From DQ towards DQG, one inequality at a time: doublet MgSi⁺, (3e, 6o)

The bond length is set to 2.73 Å. H is the Coulomb Hamiltonian of 3 electrons in the 6 natural orbitals of a ²B₁ CASSCF/cc-pVTZ solution, with 11 inner orbitals (7 a₁, 2 b₁, 2 b₂) kept full. This finite model is defined by its integrals in double precision, and its lower bounds say nothing about the continuum.

Orbitals (C2v labels; main atomic weights; outer means beyond the valence shells):
1 (a₁): σ on Si; Si 3s 70%, Si 3p 19%
2 (b₁), 3 (b₂): Si 3pπ
4 (a₁): σ*; Si 3p 44%, Mg 3s 29%, non-valence 26%
5 (b₁), 6 (b₂): outer Si dπ

The determinant Φ with occupations |210000⟩ and unpaired spins up lies at −488.2464 hartree. E is H's lowest doublet eigenvalue, in millihartree (mEh) from there, and −E will be called the correlation energy. Starting from the DQ lower bound, how much does each short violated inequality of type G buy?

Energy bounds are rounded outwards (lower ones down, upper ones up). The gaps and percentages that follow come from the printed numbers.

⟨H⟩ is linear in the one- and two-electron density matrices (the moments), so its minimum under conditions that every state obeys is a lower bound, here certified in interval arithmetic. The minimizing moments are called the optimum. With annihilators a, occupations n = a†a and their total N, ⟨B†B⟩ ≥ 0 for any linear combination B of monomials aa (D), a†a† (Q) or a†a (G). With S_z = S = 1/2, the sum rules are ⟨X(N↑ − 2)⟩ = ⟨X(N↓ − 1)⟩ = ⟨XS₊⟩ = 0 for X = 1 or a†a.

Full CI (18 ²B₁ functions) gives a state Ψ with the leading weights |210000⟩ 0.950, |012000⟩ 0.024, |010200⟩ 0.011, |100110⟩ 0.0057, |110100⟩ 0.0041, |020010⟩ 0.0024 and occupations 1.910, 0.997, 0.048, 0.032, 0.012, 0.000. Ψ proves E ≤ −35.240 and is numerically exact, so a lower bound's gap to that is its own slack. DQ gives E ≥ −60.8, a gap of 73% of the correlation energy, and DQG gives E ≥ −35.495 (0.72%, in 0.2 s). Each step below finds a few monomials that expose a violation in the last optimum, imposes the condition on all their combinations (a small block of its matrix), and minimizes again. Progress is given as a share of the way from DQ to DQG. Moments are uncertified, and those of the DQ optimum include the occupations 1.864, 0.873, 0.146, 0.074, 0.040, 0.003.

Step 1. The optimum violates G on orbital 1 [σ on Si]. For B = a†₁↑a₁↓, B†B = (1−n₁↑)n₁↓ = n₁↓ − n₁↑n₁↓ has the mean 0.003 in Ψ, but −0.042 in that optimum. Then E ≥ −53.1, up by 7.7, and 30% of the way.

Step 2. The optimum violates G on orbitals 1 [σ on Si], 2 [Si 3pπ], 4 [σ*] and 5 [outer Si dπ]. Take B₁ = a†₄↑a₁↑, B₂ = a†₂↑a₅↑ and B₃ = a†₁↓a₄↓.
rounded mean of | Ψ | after step 1
B₁†B₁ = n₁↑(1−n₄↑) = n₁↑ − n₁↑n₄↑ | 0.954 | 0.941
B₂†B₂ = (1−n₂↑)n₅↑ = n₅↑ − n₂↑n₅↑ | 0.006 | 0.033
B₃†B₃ = (1−n₁↓)n₄↓ = n₄↓ − n₁↓n₄↓ | 0.015 | 0.026
B₁†B₂ = a†₁↑a₄↑a†₂↑a₅↑ = a†₁↑a†₂↑a₅↑a₄↑ | 0.047 | 0.173
B₁†B₃ = a†₁↑a₄↑a†₁↓a₄↓ = a†₁↑a†₁↓a₄↓a₄↑ | −0.104 | −0.148
B₂†B₃ = a†₅↑a₂↑a†₁↓a₄↓ = −a†₁↓a†₅↑a₄↓a₂↑ | −0.005 | 0.001
For B = B₁ − 3B₂ + 3B₃, the last column gives ⟨B†B⟩ = 0.941 + 9×0.033 + 9×0.026 − 6×0.173 − 6×0.148 − 18×0.001 = −0.472, against 0.327 in Ψ. Then E ≥ −49.3, up by 3.8, and 45% of the way.

Step 3. The optimum violates G on orbital 3 [Si 3pπ]. For B = a†₃↑a₃↓, B†B = (1−n₃↑)n₃↓ = n₃↓ − n₃↑n₃↓ has the rounded mean 0.000 in Ψ, but −0.011 in that optimum. Then E ≥ −47.9, up by 1.4, and 51% of the way.

Step 4. The optimum violates G on orbitals 1 [σ on Si], 2 [Si 3pπ], 4 [σ*] and 5 [outer Si dπ]. Take B₁ = a†₅↑a₂↑, B₂ = a†₁↑a₄↑ and B₃ = a†₁↓a₄↓.
rounded mean of | Ψ | after step 3
B₁†B₁ = n₂↑(1−n₅↑) = n₂↑ − n₂↑n₅↑ | 0.987 | 0.962
B₂†B₂ = (1−n₁↑)n₄↑ = n₄↑ − n₁↑n₄↑ | 0.014 | 0.023
B₃†B₃ = (1−n₁↓)n₄↓ = n₄↓ − n₁↓n₄↓ | 0.015 | 0.020
B₁†B₂ = a†₂↑a₅↑a†₁↑a₄↑ = a†₁↑a†₂↑a₅↑a₄↑ | 0.047 | 0.142
B₁†B₃ = a†₂↑a₅↑a†₁↓a₄↓ = a†₁↓a†₂↑a₅↑a₄↓ | 0.056 | 0.132
B₂†B₃ = a†₄↑a₁↑a†₁↓a₄↓ = −a†₁↓a†₄↑a₄↓a₁↑ | 0.002 | −0.001
For B = B₁ − 3B₂ − 3B₃, the last column gives ⟨B†B⟩ = 0.962 + 9×0.023 + 9×0.020 − 6×0.142 − 6×0.132 − 18×0.001 = −0.313, against 0.666 in Ψ. Then E ≥ −46.7, up by 1.2, and 56% of the way.

Step 5. The optimum violates G on orbitals 1 [σ on Si], 2 [Si 3pπ], 4 [σ*] and 5 [outer Si dπ]. Take B₁ = a†₅↑a₁↓, B₂ = a†₂↑a₄↓ and B₃ = a†₁↑a₅↓.
rounded mean of | Ψ | after step 4
B₁†B₁ = n₁↓(1−n₅↑) = n₁↓ − n₁↓n₅↑ | 0.951 | 0.933
B₂†B₂ = (1−n₂↑)n₄↓ = n₄↓ − n₂↑n₄↓ | 0.003 | 0.009
B₃†B₃ = (1−n₁↑)n₅↓ = n₅↓ − n₁↑n₅↓ | 0.002 | 0.002
B₁†B₂ = a†₁↓a₅↑a†₂↑a₄↓ = −a†₁↓a†₂↑a₅↑a₄↓ | −0.056 | −0.106
B₁†B₃ = a†₁↓a₅↑a†₁↑a₅↓ = −a†₁↑a†₁↓a₅↓a₅↑ | 0.044 | 0.062
B₂†B₃ = a†₄↓a₂↑a†₁↑a₅↓ = −a†₁↑a†₄↓a₅↓a₂↑ | −0.003 | 0.000
For B = B₁ + 4B₂ − 4B₃, the last column gives ⟨B†B⟩ = 0.933 + 16×0.009 + 16×0.002 − 8×0.106 − 8×0.062 − 32×0.000 = −0.235, against 0.327 in Ψ. Then E ≥ −45.7, up by 1.0, and 60% of the way.

Step 6. The optimum violates G on orbitals 1 [σ on Si], 2 [Si 3pπ], 4 [σ*] and 5 [outer Si dπ]. Take B₁ = a†₅↑a₁↓, B₂ = a†₂↑a₄↓ and B₃ = a†₁↑a₂↓.
rounded mean of | Ψ | after step 5
B₁†B₁ = n₁↓(1−n₅↑) = n₁↓ − n₁↓n₅↑ | 0.951 | 0.933
B₂†B₂ = (1−n₂↑)n₄↓ = n₄↓ − n₂↑n₄↓ | 0.003 | 0.019
B₃†B₃ = (1−n₁↑)n₂↓ = n₂↓ − n₁↑n₂↓ | 0.002 | 0.006
B₁†B₂ = a†₁↓a₅↑a†₂↑a₄↓ = −a†₁↓a†₂↑a₅↑a₄↓ | −0.056 | −0.109
B₁†B₃ = a†₁↓a₅↑a†₁↑a₂↓ = a†₁↑a†₁↓a₅↑a₂↓ | 0.047 | 0.079
B₂†B₃ = a†₄↓a₂↑a†₁↑a₂↓ = −a†₁↑a†₄↓a₂↓a₂↑ | −0.003 | 0.004
For B = B₁ + 3B₂ − 4B₃, the last column gives ⟨B†B⟩ = 0.933 + 9×0.019 + 16×0.006 − 6×0.109 − 8×0.079 − 24×0.004 = −0.182, against 0.370 in Ψ. Then E ≥ −44.9, up by 0.8, and 63% of the way.

Step 7. The optimum violates G on orbitals 1 [σ on Si] and 3 [Si 3pπ]. Take B₁ = a†₃↑a₁↓ and B₂ = a†₁↑a₃↓.
rounded mean of | Ψ | after step 6
B₁†B₁ = n₁↓(1−n₃↑) = n₁↓ − n₁↓n₃↑ | 0.953 | 0.931
B₂†B₂ = (1−n₁↑)n₃↓ = n₃↓ − n₁↑n₃↓ | 0.024 | 0.020
B₁†B₂ = a†₁↓a₃↑a†₁↑a₃↓ = −a†₁↑a†₁↓a₃↓a₃↑ | 0.151 | 0.158
In the last column the cross term's size exceeds the Cauchy–Schwarz limit √(0.931×0.020) = 0.136. For B = B₁ − 5B₂, ⟨B†B⟩ = 0.931 + 25×0.020 − 10×0.158 = −0.149, against 0.043 in Ψ. Then E ≥ −44.5, up by 0.4, and 64% of the way.

Step 8. The optimum violates G on orbitals 1 [σ on Si], 2 [Si 3pπ] and 5 [outer Si dπ]. Take B₁ = a†₂↑a₅↓ and B₂ = a†₁↑a₁↓.
rounded mean of | Ψ | after step 7
B₁†B₁ = (1−n₂↑)n₅↓ = n₅↓ − n₂↑n₅↓ | 0.000 | 0.002
B₂†B₂ = (1−n₁↑)n₁↓ = n₁↓ − n₁↑n₁↓ | 0.003 | 0.000
B₁†B₂ = a†₅↓a₂↑a†₁↑a₁↓ = a†₁↑a†₅↓a₂↑a₁↓ | 0.000 | 0.008
In the last column B₂ has a mean square of about zero, which by Cauchy–Schwarz leaves no room for such a cross term. For B = B₁ − B₂, ⟨B†B⟩ = 0.002 + 0.000 − 2×0.008 = −0.014, against 0.003 in Ψ. Then E ≥ −44.2, up by 0.3, and 66% of the way.

Step 9. The optimum violates G on orbitals 1 [σ on Si], 2 [Si 3pπ], 4 [σ*] and 5 [outer Si dπ]. Take B₁ = a†₄↓a₁↓, B₂ = a†₁↑a₄↑ and B₃ = a†₂↑a₅↑.
rounded mean of | Ψ | after step 8
B₁†B₁ = n₁↓(1−n₄↓) = n₁↓ − n₁↓n₄↓ | 0.953 | 0.938
B₂†B₂ = (1−n₁↑)n₄↑ = n₄↑ − n₁↑n₄↑ | 0.014 | 0.026
B₃†B₃ = (1−n₂↑)n₅↑ = n₅↑ − n₂↑n₅↑ | 0.006 | 0.021
B₁†B₂ = a†₁↓a₄↓a†₁↑a₄↑ = a†₁↑a†₁↓a₄↓a₄↑ | −0.104 | −0.115
B₁†B₃ = a†₁↓a₄↓a†₂↑a₅↑ = a†₁↓a†₂↑a₅↑a₄↓ | 0.056 | 0.099
B₂†B₃ = a†₄↑a₁↑a†₂↑a₅↑ = −a†₂↑a†₄↑a₅↑a₁↑ | −0.006 | 0.006
For B = B₁ + 4B₂ − 4B₃, the last column gives ⟨B†B⟩ = 0.938 + 16×0.026 + 16×0.021 − 8×0.115 − 8×0.099 − 32×0.006 = −0.214, against 0.185 in Ψ. Then E ≥ −44.1, up by 0.1, and 66% of the way.

Step 10. The optimum violates G on orbitals 1 [σ on Si] and 3 [Si 3pπ]. Take B₁ = a†₃↓a₁↓ and B₂ = a†₁↑a₃↑.
rounded mean of | Ψ | after step 9
B₁†B₁ = n₁↓(1−n₃↓) = n₁↓ − n₁↓n₃↓ | 0.9533 | 0.9392
B₂†B₂ = (1−n₁↑)n₃↑ = n₃↑ − n₁↑n₃↑ | 0.0241 | 0.0219
B₁†B₂ = a†₁↓a₃↓a†₁↑a₃↑ = a†₁↑a†₁↓a₃↓a₃↑ | −0.1510 | −0.1555
In the last column the cross term's size exceeds the Cauchy–Schwarz limit √(0.9392×0.0219) = 0.1434. For B = B₁ + 5B₂, ⟨B†B⟩ = 0.9392 + 25×0.0219 − 10×0.1555 = −0.0683, against 0.0458 in Ψ. Then E ≥ −44.0, up by 0.1, and 66% of the way.

Some later steps, taken in the same way:
step | type | the block's lowest eigenvalue | E ≥ | of the way | gap over −E
15 | G | −0.0049 | −42.8 | 71% | 21%
20 | G | −0.0012 | −42.0 | 74% | 19%
30 | G | −0.00088 | −41.6 | 76% | 18%
40 | G | −0.00022 | −41.4 | 77% | 17%

At step 10, withdrawing the block of step 1, 2, 3, 4, 5, 6, 7, 8, 9 or 10 would cost under 0.1, 4.0, 0.1, 0.3, 1.0, 1.0, 0.5, 0.4, 0.2 or 0.1 mEh. After step 40, the whole matrix still has an eigenvalue of −0.026 in G.